An acceptor in a cubic valence band under uniaxial strain

The Luttinger parameters are γ₁ = 1, γ₂ = 0.2 and γ₃ = 0.1. With spin-3/2 matrices J, in effective atomic units, H = 0.75p² − 0.2Σ_a p_a²J_a² − 0.1Σ_(a<b) p_ap_b(J_aJ_b + J_bJ_a) + 0.25J_z² − 1/r. Enclose E, the lowest level with F_z = L_z + J_z ≡ 3/2 mod 4 and even parity, in the 3D continuum.

Bounds, including intermediate ones, are rounded outwards (lower ones down, upper ones up); even an exact value may get a small safety margin. Gaps and percentages come from the printed numbers.

The bands' inverse masses are 0.6 and 1.4 along [001], and 0.8 and 1.2 along [111]. At p = 0 the states J_z = 3/2, 1/2, −1/2, −3/2 have energies 0.5625, 0.0625, 0.0625 and 0.5625, so the lowest edge is E₀ = 0.0625. The kinetic energy is ½p·Gp for a 12×12 matrix G, whose symmetric choice has eigenvalues 0.4228 (×4), 0.9 (×2), 1.277 (×4) and 1.7 (×2). The momenta commute, so 0.2iε_abc J_c can be added to G_ab for free, which makes them 0.6 (×6), 1 (×4) and 2.2 (×2).

The kinetic energy is at least 0.2995p², and the sector's lowest Coulomb level has n = 1, so E ≥ −1/(2·0.599·1²) + 0.0625 ≥ −0.77223. From above, the trial function e^(−λr) with nℓ, m, spin = 1s, 0, 3/2 has ⟨H⟩ = 0.5λ² − λ + 0.5625, and λ = 1 gives E ≤ 0.0625.

To prove E ≥ ε, show that H − ε has no negative eigenvalue. For a share t of the kinetic energy, write H − ε = [t(p² + λ²)/2 − 1/r] + W. The bracket is diagonal in the Sturmians, which are Coulomb functions with the common exponent λ and ⟨1/r⟩ = 1. Its entries are tλn − 1, with n = radial nodes + ℓ + 1, so only the first few are negative. W is a sum of squares ‖Xψ‖². Projecting each Xψ on a few Sturmians can only lower it, and leaves a finite matrix (Bazley–Fox).

Take t = 0.59, λ = 1.45 and ε = −0.55774, so that W = ½p·(G − 0.59)p + diag(0.5000025, 0.0000025, 0.0000025, 0.5000025). Drop the last term, which is positive. Let c₁ to c₈ be ψ's coefficients on (nℓ, m, spin) = (1s, 0, 3/2), (2s, 0, 3/2), (3s, 0, 3/2), (3d, 2, −1/2), (3d, 1, 1/2), (3d, 0, 3/2), (3d, −1, −3/2), (3d, −2, −1/2). The bracket is nonnegative on all others, and on these it gives
  −0.1445c₁² + 0.711c₂² + 1.5665c₃² + 1.5665c₄² + 1.5665c₅² + 1.5665c₆² + 1.5665c₇² + 1.5665c₈².
Projected on n ≤ 2, the term in p·(G − t)p adds
  0.2229(c₁ − (√3/3)c₃ + (20√3/41)c₄ − (40√3/123)c₅ + (40√6/123)c₆ + (20√3/123)c₈)²
  + 0.06560(c₄ − 0.5930c₅ + 0.05718c₆ − 0.8086c₈)²
  + 0.2397(c₅ − 0.001153c₆ + 0.2619c₇ + 0.01631c₈)²
  + 0.01057(c₆ + 0.006848c₇ + 0.4056c₈)²
  + 0.09955(c₇ − 0.01058c₈)²
  + 0.01736(c₈)².
The sum has the diagonal 0.0784, 0.711, 1.64, 1.79, 1.90, 1.72, 1.68, 1.65. Eliminating c₈ down to c₁ gives the pivots 1.65, 1.68, 1.72, 1.89, 1.77, 1.63, 0.711, 0.029. With no negative pivots, E ≥ −0.55774.

Now every square is projected on n ≤ N + 1 and ℓ ≤ max ℓ + 1. The upper bound is Rayleigh–Ritz's on n ≤ N, with its own λ, and both are checked in interval arithmetic.
N | max ℓ | functions | λ | t | lower | upper | gap/binding | seconds, given λ
1 | 0 | 1 | 0.95 | 0.59 | −0.21 | 0.063 | 3.1 | 0.1
2 | 1 | 2 | 0.8 | 0.59 | −0.15 | 0.063 | 2.4 | 0.1
3 | 2 | 8 | 0.8 | 0.53 | −0.111 | −0.012 | 1.1 | 0.1
5 | 4 | 29 | 0.6 | 0.59 | −0.067 | −0.0233 | 0.49 | 0.2
7 | 5 | 59 | 0.6 | 0.58 | −0.043 | −0.0252 | 0.20 | 0.2
10 | 6 | 156 | 0.6 | 0.53 | −0.0340 | −0.0257 | 0.094 | 0.3
14 | 7 | 268 | 0.6 | 0.5 | −0.0295 | −0.0259 | 0.041 | 0.6
20 | 8 | 640 | 0.6 | 0.49 | −0.0273 | −0.0259 | 0.016 | 2
The binding energy obeys 0.0884 ≤ E₀ − E ≤ 0.0898, and relative gaps use its lower end. The earlier lower bounds fall short of the best upper one by 844% (G's least eigenvalue) and 602% (the worked projection).

Keeping only the lowest angular momenta, at N = 14 and the same λ, with t searched afresh:
max ℓ | its weight in ψ at N = 20 (uncertified) | lower | upper
0 | 0.5331 | −0.077 | 0.063
2 | 0.4607 | −0.0314 | −0.0241
4 | 0.0061 | −0.0295 | −0.0258

The best Ritz function's moments (uncertified), with the first trial's in brackets, are ⟨1/r⟩ ≈ 0.715 (1.00), ⟨r⟩ ≈ 3.25 (1.50), ⟨p²⟩ ≈ 0.945 (1.00), ⟨J_z⟩ ≈ 0.632 (1.50) and ⟨J_z²⟩ ≈ 1.33 (2.25).

Other levels, bounded the same way:
sector | level | lower | upper | level − E ≥ | ≤
F_z ≡ 1/2 mod 4, even | 1 | −0.47347 | −0.47324 | −0.44757 | −0.44594
F_z ≡ 3/2 mod 4, odd | 1 | −0.080346 | −0.080340 | −0.054446 | −0.053040
F_z ≡ 1/2 mod 4, odd | 1 | −0.081121 | −0.081115 | −0.055221 | −0.053815

Varying the coefficient of J_z²:
coefficient of J_z² | E₀ | binding at least | at most
0 | 0 | 0.54380 | 0.54403
0.125 | 0.03125 | 0.30263 | 0.30314
0.25 | 0.0625 | 0.0884 | 0.0898
0.5 | 0.125 | 0.064729 | 0.064738
1 | 0.25 | 0.064071 | 0.064079